Bosons with pair hopping on the striped square lattice at filling 1

Each site of the infinite striped square lattice (rows of A sites alternate with rows of B sites) holds any number of bosons, n = b†b. An A site (1/2 of all) has 2 AA bonds and 2 AB bonds, and a B site has 2 AB bonds and 2 BB bonds.
H = −Σ_AA K_ij − ¼ Σ_AB K_ij − 2 Σ_BB K_ij + Σ u_i, with K_ij = b_i†b_j + (1/3)b_i†²b_j² + h.c. and u = 3n(n − 1), to which B sites add 3n.
Bound e, the lowest energy per site at mean density ⟨n⟩ = 1.

Bounds and percentage ranges are rounded outwards (lower ends down, upper ends up), and the tail's coefficients down. Gaps and other percentages come from the printed numbers.

Anderson's bound writes H as a sum of overlapping cluster Hamiltonians h, each at least its lowest level. Single bonds need no chemical potential here. Each h conserves N = Σ n, so small N can be diagonalized (levels at or near the minimum are rounded down, to certified floors). For the tail of large N, h is bounded by a sum of one-site floors, since K_ij ≤ κ_i + κ_j with κ = (2/3)n + (1/3)n².
An AA bond has h = −K₁₂ + 0.4(u₁ + u₂). On |1, 1⟩, |2, 0⟩ (symmetrized) it is [0, −2; −2, 26/15]. For N = 0…2 the lowest levels are 0, −1, −1.3131. For whole n the floor is (13/15)n² − (28/15)n ≥ 0.7n − 1.7 on each end, so h ≥ 0.7N − 3.4, which is at least −1.3 from N = 3 on.
An AB bond, from A to B, has h = −¼K₁₂ + 0.1u₁ + (1/18)u₂. On |0, 2⟩, |1, 1⟩, |2, 0⟩ it is [2/3, −¼√2, −1/6; −¼√2, 1/6, −¼√2; −1/6, −¼√2, 0.6]. For N = 0…3 the lowest levels are 0, −0.18, −0.2058, −0.088. For whole n the floor is (13/60)n² − (7/15)n ≥ 0.2n − 7/15 on A and (1/12)n² − (1/6)n ≥ 0.2n − 0.4 on B, so h ≥ 0.2N − 13/15, which is at least −0.0667 from N = 4 on.
A BB bond has h = −2K₁₂ + (4/9)(u₁ + u₂). On |1, 1⟩, |2, 0⟩ (symmetrized) it is [8/3, −4; −4, 4]. For N = 0…2 the lowest levels are 0, −0.667, −0.7219. For whole n the floor is (2/3)n² − (4/3)n ≥ 0.7n − 1.4 on each end, so h ≥ 0.7N − 2.8, which is at least −0.7 from N = 3 on.
So e ≥ 1/2 × (−1.3131) − 0.2058 + 1/2 × (−0.7219) ≥ −1.224.

For the star of bonds around an A site, let h be 0.59u − 0.69n at the centre, plus the mean of 0.36u − 0.27n − K over its 2 AA neighbours, plus the mean of 0.05u − 0.07n − 0.315K over its 2 AB neighbours. For N = 0…9 the lowest levels are 0, −1.2, −1.766, −2.068, −2.195, −2.2551, −2.2558, −2.198, −2.083, −1.911, and none is below −1.683 from there to N = 21. For whole n the floor is (799/600)n² − 3.3367n ≥ 0.2n − 2.2051 on the centre, (28/75)n² − (121/120)n ≥ 0.2n − 277/300 on each of 2 tips and 0.0225n² − 0.14n ≥ 0.2n − 1.28 on each of 2 tips, so h ≥ 0.2N − 6.6118, which is at least −2.2118 from N = 22 on.
For the star of bonds around a B site, let h be 0.53u − 0.68n at the centre, plus the mean of 0.05u + 0.06n − 0.185K over its 2 AB neighbours, plus the mean of 0.42u − 0.15n − 2K over its 2 BB neighbours. For N = 0…7 the lowest levels are 0, −0.703, −1.072, −1.207, −1.2559, −1.253, −1.192, −1.075, and none is below −0.904 from there to N = 13. For whole n the floor is (517/600)n² − (641/300)n ≥ 0.2n − 1.475 on the centre, (53/1200)n² − (8/75)n ≥ 0.2n − 0.5225 on each of 2 tips and (89/300)n² − (89/120)n ≥ 0.2n − 209/300 on each of 2 tips, so h ≥ 0.2N − 587/150, which is at least −1.1134 from N = 14 on.
The stars add up to H with u replaced by u − 0.9n, so e ≥ 0.9 + 1/2 × (−2.2558) + 1/2 × (−1.2559) ≥ −0.856.

Trial states bound e from above. The best Gutzwiller product of one-site states that was found has probabilities P(0), P(1), … ≈ 0.205, 0.579, 0.188, 0.026, 0.002, <0.001, … with |⟨b⟩| = 0.95 on A, and 0.318, 0.457, 0.180, 0.039, 0.005, 0.001, <0.001, … with |⟨b⟩| = 0.97 on B. From its unrounded amplitudes, on-site energy 3.285 and hopping −3.874 give e ≤ −0.589. Products of clusters of 2 sites, holding 1/2 of the AA bonds and 1/2 of the BB bonds, give −0.623. Those of 4 sites, holding 3/4 of the AA bonds and 3/4 of the BB bonds, give −0.649.

In the table, a cluster's bonds first have equal weights within a class, each with its share of its ends. Then each u, n and bond gets its own weight. The chemical potential is optimized for every entry. Sectors up to the listed N are certified one by one, on symmetric states, which hold the lowest level by Perron–Frobenius. A double star is a bond and every bond that touches it. An asterisk means that the tail's floor is reached, so a higher N could do better. Gaps from the reweighted bounds to −0.649 are relative to T = 3.81, the size of the hopping energy in the cluster product.
clusters | sites | N ≤ | states in the largest sector | e ≥ (equal) | e ≥ (reweighted) | gap | seconds
bonds | 2, 2, 2 | 24 | 25 | −1.224 | −1.214* | 15% | 0.4
4-rings | 4 | 8 | 85 | −0.975 | −0.975 | 8.6% | 0.09
stars | 5, 5 | 21 | 3718 | −0.864 | −0.855* | 5.4% | 5
two 4-rings on one bond | 6, 6, 6 | 15 | 7872 | −0.894 | −0.833 | 4.8% | 5
double stars | 8, 8, 8 | 15 | 59664 | −1.235* | −0.846* | 5.2% | 46

Once averaged over the lattice's symmetries, a state has the same ⟨n⟩, ⟨u⟩ and ⟨K⟩ throughout each class, and reweighting exploits that. The optimum of the equally weighted two 4-rings on one bond has these uncertified averages (leaving out two clusters whose bonds' best weights are nearly 0, where any missing share lies):
part | averages | its best share of the class's u or K
α: 2 A sites of degree 2 | ⟨n⟩ = 1.03, ⟨u⟩ = 1.29 | 0.33
β: 1 A site of degree 3 | ⟨n⟩ = 1.04, ⟨u⟩ = 1.40 | 0.66
γ: 2 B sites of degree 2 | ⟨n⟩ = 0.96, ⟨u⟩ = 4.43 | 0.39
δ: 1 B site of degree 3 | ⟨n⟩ = 0.98, ⟨u⟩ = 4.58 | 0.60
2 AA bonds α–β | ⟨K⟩ = 2.10 | 0.99
2 AB bonds α–γ | ⟨K⟩ = 1.86 | <0.01
1 AB bond β–δ | ⟨K⟩ = 1.83 | 0.98
2 BB bonds δ–γ | ⟨K⟩ = 2.25 | 0.99
After reweighting, ⟨u⟩ = 1.41 on A sites, ⟨u⟩ = 4.52 on B sites, ⟨K⟩ = 2.12 on AA bonds, ⟨K⟩ = 1.98 on AB bonds and ⟨K⟩ = 2.24 on BB bonds. Leaving the weights of n, of u or of the bonds unoptimized gives −0.857, −0.891 or −0.888. With all weights free, also making equivalent sites agree on every P(n) up to n = 4 adds nothing visible. Thus −0.833 ≤ e ≤ −0.649, and the Gutzwiller bound is too high by 1.5% to 6.5% of T.

With the hopping scaled by s, using reweighted 4-rings:
s | e ≥ | Gutzwiller e ≤ | its largest |⟨b⟩|
1/4 | 1.278 | 1.489 | 0.46
1/2 | 0.692 | 1.048 | 0.83
3/4 | −0.087 | 0.314 | 0.91
5/4 | −1.949 | −1.613 | 1.02
As e is concave in s, the true hopping energy at s = 1 is at least (−1.949 + 0.649)/0.25 = −5.2 and at most (−0.649 − 0.692)/0.5 = −2.682.